LiB⁷⁺ at a bond length of 0.6: bounding the electron's mean position along the axis from both sides by a moment bootstrap

An electron moves around two fixed nuclei on the z axis: A, of charge 5, at z = −0.3, and B, of charge 3, at z = 0.3. The boron nucleus is A, not B. The electron's distances are a from A and b from B. E is the ground-state energy. In atomic units, without the constant Coulomb energy between A and B,
  H = −∇²/2 + V, with V = −5/a − 3/b.
Take it as known from a trial state that E ≤ −17.8042. The trial state's other means are not bounds, however. The task is to bound the electron's mean position along the axis in the exact state, without a basis set.

The configurations are |a − b| ≤ 0.6 ≤ a + b. Let c = (a² + b² − 0.36)/(2ab), the cosine of the angle between the directions to A and B. The lowest state is unique and has no nodes, so it is a function of a and b. With Δ = ∇²,
  |∇a|² = 1, |∇b|² = 1, ∇a·∇b = c, Δa = 2/a, Δb = 2/b.
The quantity to bound is the mean of O = 5a²/6 − 5b²/6. In the trial state, which comes from a large variational calculation, this mean is about −0.223 (computed).

Let ψ be the lowest state, ⟨X⟩ the mean of X with weight |ψ|², and g = ∇ ln ψ. For any function f, ⟨f(H − E)⟩ = 0, which after integrating by parts reads
  ⟨f|g|²/2 + f(V − E) − Δf/4⟩ = 0.
For any vector field Y, integrating by parts gives
  ⟨Y·g + div Y/2⟩ = 0,
where div(h∇v) = ∇h·∇v + hΔv. Here Y and ∇f must stay bounded near the charges, have no jumps, and grow at most like a power, so that no boundary term is left. The bootstrap keeps a few of these identities, forgets that they come from a wave function, and allows any probability distribution of the configuration and of g that satisfies them. The bound is the most extreme mean of any allowed distribution. An identity that this distribution already satisfies can't improve it alone. One that it violates may not either, if other distributions tie with it. To prove a bound, add the identities with multipliers, so that f and Y become sums. Completing the square in g gives
  ⟨f(V − E) − Δf/4 + div Y/2 − |Y|²/(2f)⟩ ≤ 0, provided that f ≥ 0.
As f ≥ 0, this stays true with E raised to −17.8042. Call the function in these brackets U. Then if O + U ≥ C everywhere, ⟨O⟩ ≥ C, and if O − U ≤ C everywhere, ⟨O⟩ ≤ C. “Proved” means that this was verified rigorously for all configurations by Bernstein subdivision. Proved bounds are rounded outwards. Limits are for ε → 0⁺, and a vanishing probability can still add to a mean that is large there. The distributions are rounded, so they meet even the kept identities only to within about 3% of their terms.

Each round scans a list of 28 simple identities (26 for the upper bound) for single additions, taking each f with its matching Y. It also looks for groups, by adding all the identities up to some degree and, if they gain, dropping the least useful in turn. It sets aside additions that gain too little, are numerically doubtful, or would bring more than 6 new identities or 14 in all. Of the rest it keeps the one with the largest estimate of ln(old gap/new gap)/(n + 1), even if another has a better bound. Here n is the number of identities added, and the gap is to the trial state's mean of O. Any other additions shown are picked afterwards, and only if their bounds are worse and don't nearly tie. The tests on the distributions also come afterwards, and play no part in the choice.

First the lower bound. Start with (1), (2) and (3):
  (1) f = 1: ⟨|g|²⟩/2 − 5⟨1/a⟩ − 3⟨1/b⟩ − E = 0.
  (2) Y = ∇a: ⟨∇a·g⟩ + ⟨1/a⟩ = 0.
  (3) Y = ∇b: ⟨∇b·g⟩ + ⟨1/b⟩ = 0.
No bound is found with these alone, so the search first adds (4) and (5):
  (4) f = b: ⟨b|g|²⟩/2 − ⟨1/b⟩/2 − 3 − 5⟨b/a⟩ − E⟨b⟩ = 0.
  (5) Y = b∇a: ⟨b∇a·g⟩ + ⟨b/a⟩ + ⟨c⟩/2 = 0.
With f = 0.0046 + 0.2096b and Y = (0.01 + 1.07b)∇a + 0.142∇b, ⟨O⟩ ≥ −0.43 is proved.
The allowed distribution with the smallest ⟨O⟩ is about this one (computed), which no wave function has:
  probability 0.688 at a = 0.144, b = 0.744 (on the axis, on the side of A), with g = −5.02∇a − 0.88∇b
  probability 0.17 at a = 0.634, b = 0.046 (on the side of B), with g = −4.16∇a − 9.97∇b
  probability 0.096 at a = 0.565, b = 0.035 (between A and B, on the side of B), with g = −3.98∇a − 11.9∇b
  probability 0.046 at a = 0.12, b = 0.72 (on the axis, on the side of A), with g = −5.02∇a − 0.91∇b
  probability 0.18ε at a = 1/ε, b = 1/ε + 0.6 (far away, on the axis, on the side of A), with g = −5.1∇a

Round 1. Some of the candidate identities, tested on this distribution with E = −17.8042:
  (6) f = a²: ⟨a²|g|²⟩/2 − 3/2 − 3⟨a²/b⟩ − 5⟨a⟩ − E⟨a²⟩ = 0.
    Here the left side tends to +∞.
  (7) Y = a²∇a: ⟨a²∇a·g⟩ + 2⟨a⟩ = 0.
    Here the left side tends to −∞.
  (8) Y = a²∇b: ⟨a²∇b·g⟩ + ⟨a²/b⟩ + ⟨ac⟩ = 0.
    Here the left side tends to −∞.
  (9) Y = a∇b: ⟨a∇b·g⟩ + ⟨a/b⟩ + ⟨c⟩/2 = 0.
    Here the left side is −3.38 + 4.03 + 0.38 ≈ 1.03.
  (10) f = ab: ⟨ab|g|²⟩/2 − ⟨a/b⟩/2 − ⟨b/a⟩/2 − 3⟨a⟩ − 5⟨b⟩ − ⟨c⟩/2 − E⟨ab⟩ = 0.
    Here the left side tends to +∞.
  (11) Y = ab∇a: ⟨ab∇a·g⟩ + 3⟨b⟩/2 + ⟨ac⟩/2 = 0.
    Here the left side tends to −∞.
  (12) Y = ab∇b: ⟨ab∇b·g⟩ + 3⟨a⟩/2 + ⟨bc⟩/2 = 0.
    Here the left side tends to −∞.
  (13) Y = b∇b: ⟨b∇b·g⟩ + 3/2 = 0.
    Here the left side is −4.26 + 1.50 ≈ −2.76.
Adding identities to those kept so far would give (computed):
  (6), (7) and (8): ⟨O⟩ ≥ −0.326
  (9): ⟨O⟩ ≥ −0.414
  (10), (11) and (12): ⟨O⟩ ≥ −0.320
  (13): ⟨O⟩ ≥ −0.297
Keep (13). With f = 0.0076 + 0.172b and Y = (0.02 + 0.9b)∇a + (0.127 − 0.06b)∇b, ⟨O⟩ ≥ −0.299 is proved.
The allowed distribution with the smallest ⟨O⟩ is about this one (computed), which no wave function has:
  probability 0.845 at a = 0.176, b = 0.606 (on the side of A), with g = −5.06∇a − 0.81∇b
  probability 0.1 at a = 0.44, b = 1.04 (on the axis, on the side of A), with g = −5.13∇a − 0.35∇b
  probability 0.055 at a = 0.582, b = 0.062 (on the side of B), with g = −4.15∇a − 6.75∇b

Round 2. Some of the candidate identities, tested on this distribution with E = −17.8042:
  (14) f = a²b: ⟨a²b|g|²⟩/2 − ⟨a²/b⟩/2 − 3⟨b⟩/2 − 3⟨a²⟩ − 5⟨ab⟩ − ⟨ac⟩ − E⟨a²b⟩ = 0.
    Here the left side is 0.551 − 0.181 − 0.929 − 0.192 − 0.689 − 0.063 + 0.661 ≈ −0.842.
  (15) Y = a²b∇b: ⟨a²b∇b·g⟩ + 3⟨a²⟩/2 + ⟨abc⟩ = 0.
    Here the left side is −0.144 + 0.096 + 0.061 ≈ 0.013.
  (16) Y = a²b∇a: ⟨a²b∇a·g⟩ + 2⟨ab⟩ + ⟨a²c⟩/2 = 0.
    Here the left side is −0.196 + 0.276 + 0.010 ≈ 0.090.
  (9) as above.
    Here the left side is −0.680 + 0.804 + 0.119 ≈ 0.243.
  (17) f = a: ⟨a|g|²⟩/2 − ⟨1/a⟩/2 − 5 − 3⟨a/b⟩ − E⟨a⟩ = 0.
    Here the left side is 3.51 − 2.56 − 5.00 − 2.41 + 4.00 ≈ −2.46.
  (18) Y = a∇a: ⟨a∇a·g⟩ + 3/2 = 0.
    Here the left side is −1.10 + 1.50 ≈ 0.40.
Adding identities to those kept so far would give (computed):
  (14), (15) and (16): ⟨O⟩ ≥ −0.272
  (9): ⟨O⟩ ≥ −0.293
  (9), (17) and (18): ⟨O⟩ ≥ −0.285
  (18): ⟨O⟩ ≥ −0.292
Keep (14), (15) and (16). Leaving one of them out would give, for example (computed):
  (14) and (15) alone: no gain (meaning under about 1% of what is left to gain)
  (14) and (16) alone: no gain
With f = 0.0033 + 0.116b + 0.007a²b and Y = (0.004 + 0.61b + 0.46a²b)∇a + (0.089 − 0.06b − 0.47a²b)∇b, ⟨O⟩ ≥ −0.275 is proved.
The allowed distribution with the smallest ⟨O⟩ is about this one (computed), which no wave function has:
  probability 0.915 at a = 0.191, b = 0.645 (on the side of A), with g = −5.22∇a − 0.5∇b
  probability 0.048 at a = 0.54, b = 0.06 (between A and B, on the side of B), with g = −4.69∇a − 7.43∇b
  probability 0.018 at a = 0.57, b = 0.07 (on the side of B), with g = −4.94∇a − 6.4∇b
  probability 0.016 at a = 0.49, b = 0.4 (on the side of B), with g = −5.8∇a − 0.39∇b
  probability 0.003 at a = 2.3, b = 2.4 (on the side of A), with g = −19.7∇a + 16.3∇b

Round 3. Some of the candidate identities, tested on this distribution with E = −17.8042:
  (9) as above.
    Here the left side is −0.574 + 0.872 + 0.147 ≈ 0.445.
  (18) as above.
    Here the left side is −0.97 + 1.50 ≈ 0.53.
  (17) as above.
    Here the left side is 3.13 − 2.47 − 5.00 − 2.62 + 4.02 ≈ −2.94.
  (19) Y = b²∇a: ⟨b²∇a·g⟩ + ⟨b²/a⟩ + ⟨bc⟩ = 0.
    Here the left side is −2.14 + 2.01 + 0.23 ≈ 0.10.
  (8) as above.
    Here the left side is −0.195 + 0.385 + 0.043 ≈ 0.233.
Adding identities to those kept so far would give (computed):
  (9): ⟨O⟩ ≥ −0.263
  (17) and (18): ⟨O⟩ ≥ −0.252
  (19): ⟨O⟩ ≥ −0.269
  (8): ⟨O⟩ ≥ −0.260
Keep (17) and (18). Leaving one of them out would give, for example (computed):
  (18) alone: ⟨O⟩ ≥ −0.264
  (17) alone: ⟨O⟩ ≥ −0.263
With f = 0.0455 − 0.068a + 0.143b + 0.015a²b and Y = (0.167 − 0.3a + 0.76b + 0.4a²b)∇a + (0.14 − 0.09b − 0.33a²b)∇b, ⟨O⟩ ≥ −0.253 is proved.
The allowed distribution with the smallest ⟨O⟩ is about this one (computed), which no wave function has:
  probability 0.442 at a = 0.36, b = 0.61 (on the side of A), with g = −5.06∇a − 0.54∇b
  probability 0.34 at a = 0.105, b = 0.61 (on the side of A), with g = −4.79∇a − 0.66∇b
  probability 0.12 at a = 0.491, b = 0.166 (on the side of B), with g = −4.44∇a − 3.07∇b
  probability 0.093 at a = 0.58, b = 1.18 (on the axis, on the side of A), with g = −5.8∇a + 0.54∇b
  probability 0.005 at a = 0.7, b = 0.1 (on the axis, on the side of B), with g = −4.07∇a − 8.88∇b

Round 4. Some of the candidate identities, tested on this distribution with E = −17.8042:
  (12) as above.
    Here the left side is −0.589 + 0.467 + 0.112 ≈ −0.010.
  (6) as above.
    Here the left side is 1.68 − 1.50 − 0.98 − 1.56 + 2.20 ≈ −0.16.
  (7) as above.
    Here the left side is −0.593 + 0.622 ≈ 0.029.
  (8) as above.
    Here the left side is −0.343 + 0.325 + 0.082 ≈ 0.064.
  (9) as above.
    Here the left side is −0.763 + 0.755 + 0.117 ≈ 0.109.
Adding identities to those kept so far would give (computed):
  (12): no gain
  (6), (7) and (8): ⟨O⟩ ≥ −0.2473
  (9) and (12): ⟨O⟩ ≥ −0.2450
  (9): ⟨O⟩ ≥ −0.2494
Keep (9) and (12). With f = 0.0857 − 0.102a + 0.167b + 0.004a²b and Y = (0.34 − 0.5a + 0.9b + 0.28a²b)∇a + (0.153 + 0.13a − 0.073b − 0.13ab − 0.26a²b)∇b, ⟨O⟩ ≥ −0.246 is proved.

Now the upper bound. Start with (1), (2) and (3).
No bound is found with these alone, so the search first adds (9) and (17).
With f = 0.009 + 0.11a and Y = 0.15∇a + (0.4a − 0.0006)∇b, ⟨O⟩ ≤ 0.06 is proved.
The allowed distribution with the largest ⟨O⟩ is about this one (computed), which no wave function has:
  probability 0.61 at a = 0.108, b = 0.577 (on the side of A), with g = −7.18∇a − 2∇b
  probability 0.39 at a = 0.845, b = 0.245 (on the axis, on the side of B), with g = −1.47∇a − 3.31∇b

Round 1. Some of the candidate identities, tested on this distribution with E = −17.8042:
  (20) f = a³: ⟨a³|g|²⟩/2 − 3⟨a⟩ − 3⟨a³/b⟩ − 5⟨a²⟩ − E⟨a³⟩ = 0.
    Here the left side is 2.71 − 1.19 − 2.89 − 1.43 + 4.20 ≈ 1.40.
  (21) Y = a³∇a: ⟨a³∇a·g⟩ + 5⟨a²⟩/2 = 0.
    Here the left side is −1.13 + 0.71 ≈ −0.42.
  (18) as above.
    Here the left side is −2.03 + 1.50 ≈ −0.53.
  (22) f = b²: ⟨b²|g|²⟩/2 − 3/2 − 5⟨b²/a⟩ − 3⟨b⟩ − E⟨b²⟩ = 0.
    Here the left side is 5.55 − 1.50 − 9.54 − 1.34 + 4.03 ≈ −2.80.
  (19) as above.
    Here the left side is −1.52 + 1.91 + 0.05 ≈ 0.44.
  (23) Y = b²∇b: ⟨b²∇b·g⟩ + 2⟨b⟩ = 0.
    Here the left side is −0.338 + 0.895 ≈ 0.557.
  (24) Y = a³∇b: ⟨a³∇b·g⟩ + ⟨a³/b⟩ + 3⟨a²c⟩/2 = 0.
    Here the left side is −1.13 + 0.96 + 0.42 ≈ 0.25.
  (5) as above.
    Here the left side is −2.90 + 3.37 + 0.16 ≈ 0.63.
Adding identities to those kept so far would give (computed):
  (18): ⟨O⟩ ≤ −0.005
  (19), (22) and (23): no gain
  (20), (21) and (24): ⟨O⟩ ≤ −0.132
  (5): ⟨O⟩ ≤ 0.017
Keep (20), (21) and (24). Leaving one of them out would give, for example (computed):
  (20) and (21) alone: ⟨O⟩ ≤ −0.013
With f = 0.129 + 0.045a + 0.285a³ and Y = (0.67 + 0.1a³)∇a + (0.04 + 0.45a + 1.6a³)∇b, ⟨O⟩ ≤ −0.127 is proved.
The allowed distribution with the largest ⟨O⟩ is about this one (computed), which no wave function has:
  probability 0.42 at a = 0.292, b = 0.556 (on the side of A), with g = −4.51∇a − 1.42∇b
  probability 0.32 at a = 0.575, b = 0.501 (on the side of B), with g = −3.3∇a − 2.88∇b
  probability 0.26 at a = 0.097, b = 0.595 (on the side of A), with g = −5.01∇a − 0.64∇b
  probability 0.49ε at a = 0.6 + ε, b = ε (at B), with g = −3.18∇a − 3.01∇b
  probability 0.007ε³ at a = 1/ε, b = 1/ε + 0.6 (far away, on the axis, on the side of A), with g = −0.35∇a − 5.61∇b

Round 2. Some of the candidate identities, tested on this distribution with E = −17.8042:
  (5) as above.
    Here the left side is −2.57 + 2.67 + 0.09 ≈ 0.19.
  (13) as above.
    Here the left side is −1.23 + 1.50 ≈ 0.27.
  (22) as above.
    Here the left side is 3.79 − 1.50 − 7.67 − 1.65 + 5.38 ≈ −1.65.
  (19) as above.
    Here the left side is −1.42 + 1.53 + 0.09 ≈ 0.20.
  (6) as above.
    Here the left side is 1.86 − 1.50 − 1.37 − 1.66 + 2.56 ≈ −0.11.
  (23) as above.
    Here the left side is −0.65 + 1.10 ≈ 0.45.
  (4) as above.
    Here the left side is 6.9 − 1.2 − 3.0 − 13.4 + 9.8 ≈ −0.9.
Adding identities to those kept so far would give (computed):
  (5): ⟨O⟩ ≤ −0.149
  (5), (6), (13), (19), (22) and (23): ⟨O⟩ ≤ −0.195
  (4), (5) and (13): ⟨O⟩ ≤ −0.153
Keep (5), (6), (13), (19), (22) and (23). Leaving one of them out would give, for example (computed):
  (5), (6), (13), (19) and (22) alone: ⟨O⟩ ≤ −0.171
  (5), (13), (19), (22) and (23) alone: ⟨O⟩ ≤ −0.188
With f = 0.1376 + 0.0553a − 0.08a² − 0.1b² + 0.278a³ and Y = (0.373 + 0.88b − b² + 0.38a³)∇a + (0.3015 + 0.17a − 0.65b + 0.33b² + 1.04a³)∇b, ⟨O⟩ ≤ −0.193 is proved.

Together, −0.246 ≤ ⟨O⟩ ≤ −0.193.